Three different atoms in a one-dimensional trap

Atoms A, B and C of masses 1, 2 and 6 move on a continuous line, each in a harmonic trap with ħ = ω = 1. Pairs repel by gδ(x − x′), with g(AB) = 3, g(AC) = 1 and g(BC) = 3. E is the third level of odd parity of the internal motion, without the centre of mass's ½.

Bounds are rounded outwards (lower ones down, upper ones up). Gaps come from the printed numbers.

In mass-scaled coordinates this is a plane oscillator, where a pair of reduced mass μ makes a δ line of strength γ = g√μ: 3√(2/3) = 2.4495 for AB, 1√(6/7) = 0.92582 for AC and 3√(3/2) = 3.6742 for BC. Each ordering fills a wedge of angle φ, with cos²φ = (2/3) × (6/7)/1² = 4/7 (40.89°) for BAC, cos²φ = (2/3) × (3/2)/2² = 1/4 (60.00°) for ABC and cos²φ = (6/7) × (3/2)/6² = 1/28 (79.11°) for ACB. Free levels are 2, 2, 4, 4, 4, 4, 6, 6, …, and hard cores on all three pairs give 3 + 180°/79.11° in ACB, so 4 ≤ E ≤ 5.276.

Weinstein weakens each line by letting it act on only n Hermite modes. With G their free resolvent, each negative eigenvalue of 1/γ + G(ε) is a level lifted above ε. One mode for each line lifts this level by less than 0.01.

Rayleigh–Ritz with polynomials in each wedge's polar coordinates gives upper bounds. Gaps are relative to the shift from 4, about 0.215.
n | trial functions | lower | upper | gap | time
1 | hard cores | 4.00 | 5.28 | 595% | 0.13 s
2 | 18 | 4.21 | 4.40 | 88% | 0.15 s
4 | 60 | 4.21491 | 4.21509 | 0.084% | 0.17 s
8 | 126 | 4.2149372 | 4.2149413 | 0.0019% | 0.25 s
16 | 270 | 4.21494040 | 4.21494107 | 0.00031% | 0.53 s
So 4.21494040 ≤ E ≤ 4.21494107. Eight modes give 4.162 without AB (whose trial ⟨V⟩ is 0.031), 4.000 without AC (whose trial ⟨V⟩ is 0.197) and 4.093 without BC (whose trial ⟨V⟩ is 0.001).

The same methods enclose the other low levels of this symmetry.
level | free | bounds (lower at n = 8) | all cores hard
lowest | 2 | [2.677835, 2.677855] | 1 + 180°/79.11° ≈ 3.275 in ACB
second | 2 | [3.298129, 3.298198] | 1 + 180°/60.00° ≈ 4.000 in ABC
fourth | 4 | [4.624684, 4.624744] | 1 + 180°/40.89° ≈ 5.402 in BAC
fifth | 4 | [5.100025, 5.100026] | 1 + 360°/79.11° ≈ 5.551 in ACB
sixth | 4 | [5.19973, 5.20001] | 3 + 180°/60.00° ≈ 6.000 in ABC

Scaling all couplings:
g(AB), g(AC), g(BC) | lower at n = 16 | upper
0.3, 0.1, 0.3 | 4.0205944 | 4.0205945
1.5, 0.5, 1.5 | 4.1041753 | 4.1041755
6, 2, 6 | 4.4431161 | 4.4431183
30, 10, 30 | 5.1159453 | 5.1159513